Handy–Bessis bounds for the potential 6/r⁴ − 1/r + 0.1r + r² (three dimensions, ℓ = 2)

A particle in three dimensions has H = p² + V(r), with V = 6/r⁴ − 1/r + 0.1r + r² and ħ = 2m = 1. Its angular momentum is ℓ = 2. Bound the lowest level of this sector, E₀.

Bounds, including derived ones, are rounded outwards (lower ones down, upper ones up). Widths and widening factors come from the printed numbers, and keep two significant digits.

The reduced radial function u obeys −u″ + Uu = Eu, with U = 6r⁻⁴ + 6r⁻² − r⁻¹ + 0.1r + r², and vanishes at the origin faster than any power. The lowest state has no node, so μₜ = ∫rᵗu dr are the moments of a positive measure. For a test function h, (H − E)h = R with
  R = −h″ + (r² + 0.1r − r⁻¹ + 6r⁻² + 6r⁻⁴ − E)h.
At E = E₀, ∫Ru dr = 0. Taking h = rᵗ for any integer t gives
  μₜ₊₂ + 0.1μₜ₊₁ − Eμₜ − μₜ₋₁ − (t + 2)(t − 3)μₜ₋₂ + 6μₜ₋₄ = 0
With μ₀ = 1, in terms of E, μ₁, μ₋₁, μ₂, μ₋₂ and μ₃,
  μ₋₄ = (10E − μ₁ + 10μ₋₁ − 10μ₂ − 60μ₋₂)/60
  μ₋₅ = (−23 − 30μ₁ − 20Eμ₁ + 120μ₋₁ + 30Eμ₋₁ + 2μ₂ + 30μ₋₂ + 20μ₃)/180
  μ₋₃ = (10 + 10Eμ₁ − 60μ₋₁ − μ₂ − 10μ₃)/60
  μ₋₆ = (−50 + 10Eμ₁ − 66μ₋₁ − μ₂ + 60Eμ₋₂ − 10μ₃)/360

Their Hankel matrix must be positive, also when weighted by r. Where that fails, some h has R > 0, which the integral above forbids at E₀. At E = 6,
  h = r² − 10r + 31.7 − 30r⁻¹ + 10r⁻²
  h″ = 2 − 60r⁻³ + 60r⁻⁴
  R = r⁴ − 9.9r³ + 24.7r² + 32.17r − 169.2 + 89.3r⁻¹ + 166.2r⁻² − 190r⁻³ + 190.2r⁻⁴ − 180r⁻⁵ + 60r⁻⁶
R is positive for r > 0, with minimum 0.13 at r ≈ 1.86. As h > 0 too, the local energy E + R/h exceeds E, and E₀ > 6 (Barta).
At E = 6.8,
  h = r³ − 9r² + 28r − 35.73 + 22.5r⁻¹ − 7r⁻² + r⁻³
  h″ = 6r − 18 + 45r⁻³ − 42r⁻⁴ + 12r⁻⁵
  R = r⁵ − 8.9r⁴ + 20.3r³ + 27.27r² − 162.473r + 174.214 + 57.03r⁻¹ − 243.18r⁻² + 258.2r⁻³ − 215.38r⁻⁴ + 129r⁻⁵ − 42r⁻⁶ + 6r⁻⁷
R is positive for r > 0, with minimum 0.045 at r ≈ 1.78. Also h > 0, so E₀ > 6.8.
At E = 8.2,
  h = r⁴ − 14r³ + 77.4r² − 214.6r + 321.78 − 276.3r⁻¹ + 136.5r⁻² − 36r⁻³ + 4r⁻⁴
  h″ = 12r² − 84r + 154.8 − 552.6r⁻³ + 819r⁻⁴ − 432r⁻⁵ + 80r⁻⁶
  R = r⁶ − 13.9r⁵ + 67.8r⁴ − 93.06r³ − 326.36r² + 1438.198r − 1999.526 + 549.93r⁻¹ + 1552.48r⁻² − 2233.7r⁻³ + 1933.88r⁻⁴ − 1445.8r⁻⁵ + 763r⁻⁶ − 216r⁻⁷ + 24r⁻⁸
R is positive for r > 0, with minimum 0.065 at r ≈ 1.42. Here h changes sign at r ≈ 0.907 and 3.47. Kept only where h < 0, so that hR < 0, the test function is a trial state of energy below E, so E₀ < 8.2.
The table has the best bounds found as more moments are used, each with an exactly checked h. Diagonalization guides the search for E. The interval's width is relative to the first excitation energy in this sector, E₁ − E₀ ≈ 4.36.

moments | matrix size | E₀ | width | seconds
r⁻⁴ to r² | 4 | ≥ 5.2 | — | 0.02
r⁻⁵ to r³ | 5 | ≥ 5.2 | — | 0.03
r⁻⁶ to r⁴ | 6 | ≥ 6.1 | — | 0.04
r⁻⁷ to r⁵ | 7 | [7.0, 17.3] | 2.4 | 0.07
r⁻⁸ to r⁶ | 8 | [7.0, 8.06] | 0.24 | 0.06
r⁻⁹ to r⁷ | 9 | [7.38, 8.03] | 0.15 | 0.07
r⁻¹¹ to r⁹ | 11 | [7.53, 7.641] | 0.025 | 0.1
r⁻¹³ to r¹¹ | 13 | [7.608, 7.630] | 0.0050 | 0.2
r⁻¹⁵ to r¹³ | 15 | [7.6164, 7.6189] | 5.7×10⁻⁴ | 0.3
r⁻¹⁷ to r¹⁵ | 17 | [7.61688, 7.61740] | 1.2×10⁻⁴ | 0.3
r⁻²¹ to r¹⁹ | 21 | [7.6172905, 7.617300] | 2.2×10⁻⁶ | 0.7

With moments from r⁻¹¹ to r⁹: leaving out the matrix weighted by r widens the interval to [6.5, 161.3], by a factor of 1400.

E₀ is concave in the coefficient of r² in V, with slope ⟨r²⟩. The same method gives E₀ ≥ 7.3642464 at 0.94 and E₀ ≥ 7.8640511 at 1.06. The chords to E₀ ≤ 7.617300 at 1 put ⟨r²⟩ in [4.11, 4.22], and diagonalization gives 4.16.

Let E* be the lowest level for ℓ = 3. With test functions h,
  R = −h″ + (r² + 0.1r − r⁻¹ + 12r⁻² + 6r⁻⁴ − E)h
  μₜ₊₂ + 0.1μₜ₊₁ − Eμₜ − μₜ₋₁ − (t + 3)(t − 4)μₜ₋₂ + 6μₜ₋₄ = 0
  μ₋₄ = (10E − μ₁ + 10μ₋₁ − 10μ₂ − 120μ₋₂)/60
  μ₋₅ = (−53 − 30μ₁ − 50Eμ₁ + 600μ₋₁ + 30Eμ₋₁ + 5μ₂ + 30μ₋₂ + 50μ₃)/180
  μ₋₃ = (10 + 10Eμ₁ − 120μ₋₁ − μ₂ − 10μ₃)/60
At E = 8.4,
  h = r³ − 10r² + 35.3r − 54 + 42.3r⁻¹ − 17r⁻² + 3r⁻³
  h″ = 6r − 20 + 84.6r⁻³ − 102r⁻⁴ + 36r⁻⁵
  R = r⁵ − 9.9r⁴ + 25.9r³ + 32.53r² − 243.62r + 305.53 + 129.58r⁻¹ − 607.2r⁻² + 626.6r⁻³ − 429r⁻⁴ + 253.8r⁻⁵ − 102r⁻⁶ + 18r⁻⁷
R is positive for r > 0, with minimum 0.18 at r ≈ 1.95. Also h > 0, so E* > 8.4.
Moments from r⁻²¹ to r¹⁹ put E* in [9.282649, 9.282664], and E* − E₀ in [1.6653490, 1.6653735].